One electron on the bare nuclei of C₅H₆ (SMILES C#C/C=C\C)

The 11 nuclei of C₅H₆ are fixed by this idealized Z-matrix, in bohr and degrees:
C1
C2 C1 2.25
C3 C2 2.7 C1 180
C4 C3 2.55 C2 124
C5 C4 2.85 C3 127 C2 0
H6 C1 2 C2 180
H7 C3 2.05 C2 117 C4 180
H8 C4 2.05 C3 118 C2 180
H9 C5 2.05 C4 113 C3 0
H10 C5 2.05 C4 110 C3 120
H11 C5 2.05 C4 110 C3 −120
One nonrelativistic electron in ℝ³ has H = −½Δ − Σ Zᵢ/rᵢ in atomic units. We enclose the deepest levels of this ion, C₅H₆³⁵⁺.

Bounds are rounded outwards (lower ones down, upper ones up). Percentages come from the printed numbers.

Near a nucleus Z, the other 10 attract by Φ + U₁ + U₂ + …, where the multipole Uₗ has the angular mean square (Mₗrˡ)²/(2l+1), so M₁ is the field. Its 1s level should be near e = −Z²/2 − Φ. Distances are shown rounded, but all sums use them unrounded.
C1: Φ = 6/2.25 + 6/4.95 + 6/6.72 + 6/7.27 + 1/2 + 1/6.16 + 1/8.63 + 1/6.01 + 2×1/8.59 ≈ 6.775, so e ≈ −24.775. The fields, 1.2 from C2, 0.25 from H6, 0.24 from C3, 0.13 from C4 and 6 more, combine to M₁ = 1.47; M₂ = 0.730 and M₃ = 0.184.
C2: Φ = 6/2.25 + 6/2.7 + 6/4.64 + 6/5.78 + 1/4.25 + 1/4.06 + 1/6.45 + 1/5.08 + 2×1/7.16 ≈ 8.334, so e ≈ −26.334. The fields, 1.2 from C1, 0.82 from C3, 0.28 from C4, 0.18 from C5 and 6 more, combine to M₁ = 0.328; M₂ = 0.898 and M₃ = 0.121.
C3: Φ = 6/4.95 + 6/2.7 + 6/2.55 + 6/4.83 + 1/6.95 + 1/2.05 + 1/3.95 + 1/5.19 + 2×1/6.14 ≈ 8.432, so e ≈ −26.432. The fields, 0.92 from C4, 0.82 from C2, 0.26 from C5, 0.24 from C1 and 6 more, combine to M₁ = 1.00; M₂ = 0.520 and M₃ = 0.260.
C4: Φ = 6/6.72 + 6/4.64 + 6/2.55 + 6/2.85 + 1/8.64 + 1/3.97 + 1/2.05 + 1/4.11 + 2×1/4.04 ≈ 8.239, so e ≈ −26.239. The fields, 0.92 from C3, 0.74 from C5, 0.28 from C2, 0.24 from H8 and 6 more, combine to M₁ = 0.981; M₂ = 0.501 and M₃ = 0.236.
C5: Φ = 6/7.27 + 6/5.78 + 6/4.83 + 6/2.85 + 1/8.87 + 1/6.65 + 1/4.15 + 3×1/2.05 ≈ 7.178, so e ≈ −25.178. The fields, 0.74 from C4, 0.26 from C3, 0.24 from H9, 0.24 from H10 and 6 more, combine to M₁ = 1.01; M₂ = 0.212 and M₃ = 0.202.

Cutting space into disjoint balls and their exterior, with Neumann conditions, lowers every level. For a nucleus alone in a ball of radius d, the slopes of hydrogen's regular s and p solutions at Zd give floors, in units of Z²: C (d = 0.9) has its first two levels above −0.504×36 and −0.183×36; H (d = 0.6) has no level under −2.557. In C2's ball the others attract by at most Σ Z/(distance − 0.9) ≈ 6/1.35 + 6/1.8 + 6/3.74 + 6/4.88 + 1/3.35 + 1/3.16 + 1/5.55 + 1/4.18 + 2×1/6.26, which rounds up to 12.0. The exterior's potential is harmonic, so it is lowest on some ball's surface. For each ball, here are that attraction, the floors under its first two levels, and the floor under the potential on its surface.
ball | others | first | second | surface
C1 | 9.6 | −27.8 | −16.2 | −16.3
C2, C3 | 12.0 | −30.2 | −18.6 | −18.7
C4 | 11.7 | −29.9 | −18.3 | −18.4
C5 | 10.0 | −28.2 | −16.6 | −16.7
H9 (the worst H) | 10.9 | −13.5 | – | −12.6
So at most 5 levels lie under ρ = −18.7, set by C2's surface, and the ground energy is at least −30.2, against −648 for the united atom.

With that count, Temple's lower bound lies about σ²/(−18.7 − e) under the energy of a trial function with variance σ². A plain 1s has σ² ≈ M₁²/Z² + 9M₂²/2Z⁴ + 45M₃²/Z⁶. The factor 1 + Σ Uₗ(1/(lZ²) + r/((l+1)Z)), over l ≤ L, cancels those multipoles and gains about 9M₁²/4Z⁴ + 15M₂²/2Z⁶ + 525M₃²/8Z⁸.
C1: σ² ≈ 1.47²/36 + 0.730²/288 + 0.184²/1037 ≈ 0.062, and with every remainder bounded it is at most 0.063, costing 0.063/6.08 = 0.010. Polarizing gains 0.0038 + 8.6×10⁻⁵ + 1.3×10⁻⁶, and leaves σ² ≤ 0.0028, 0.00028, 0.00021 for L = 1, 2, 3.
C2: σ² ≈ 0.328²/36 + 0.898²/288 + 0.121²/1037 ≈ 0.0058, and with every remainder bounded it is at most 0.0060, costing 0.0060/7.63 = 0.00079. Polarizing gains 0.00019 + 0.00013 + 5.7×10⁻⁷, and leaves σ² ≤ 0.0030, 4.6×10⁻⁵, 2.9×10⁻⁵ for L = 1, 2, 3.
C3: σ² ≈ 1.00²/36 + 0.520²/288 + 0.260²/1037 ≈ 0.029, and with every remainder bounded it is at most 0.030, costing 0.030/7.73 = 0.0039. Polarizing gains 0.0017 + 4.3×10⁻⁵ + 2.6×10⁻⁶, and leaves σ² ≤ 0.0012, 0.00013, 3.7×10⁻⁵ for L = 1, 2, 3.
C4: σ² ≈ 0.981²/36 + 0.501²/288 + 0.236²/1037 ≈ 0.028, and with every remainder bounded it is at most 0.028, costing 0.028/7.54 = 0.0037. Polarizing gains 0.0017 + 4.0×10⁻⁵ + 2.2×10⁻⁶, and leaves σ² ≤ 0.0011, 0.00011, 3.5×10⁻⁵ for L = 1, 2, 3.
C5: σ² ≈ 1.01²/36 + 0.212²/288 + 0.202²/1037 ≈ 0.029, and with every remainder bounded it is at most 0.029, costing 0.029/6.48 = 0.0045. Polarizing gains 0.0018 + 7.2×10⁻⁶ + 1.6×10⁻⁶, and leaves σ² ≤ 0.00034, 9.2×10⁻⁵, 4.1×10⁻⁵ for L = 1, 2, 3.

Lehmann's method treats the 5 functions together: if (H−λ)(H−ρ) is negative on the span of m of them, m levels lie between λ and ρ. Terms between sites are bounded by Cauchy–Schwarz. This and Ritz's upper bounds take 0.6 s of interval arithmetic. The table has each level's enclosure without polarization, its widths before rounding as L grows, and the best enclosure.
level | near | L=0 | widths at L=1, 2, 3 | best | width/Φ
1 | C3 | [−26.4357, −26.4318] | 0.0002, 3×10⁻⁵, 1×10⁻⁵ | [−26.43366, −26.43364] | 0.0002%
2 | C2 | [−26.33509, −26.33429] | 0.0004, 1×10⁻⁵, 1×10⁻⁵ | [−26.33463, −26.33460] | 0.0004%
3 | C4 | [−26.2431, −26.2393] | 0.0001, 2×10⁻⁵, 9×10⁻⁶ | [−26.241085, −26.241075] | 0.0001%
4 | C5 | [−25.1827, −25.1782] | 5×10⁻⁵, 1×10⁻⁵, 7×10⁻⁶ | [−25.180017, −25.180010] | 0.0001%
5 | C1 | [−24.786, −24.775] | 0.0005, 5×10⁻⁵, 4×10⁻⁵ | [−24.77913, −24.77908] | 0.0007%

The C levels spread over at least 1.65, from C3 up to C1. To more digits C1's e is in [−24.7751882, −24.7751881], so level 5 lies between 0.00389 and 0.00395 below it. The balls' −30.2 was 14% too low.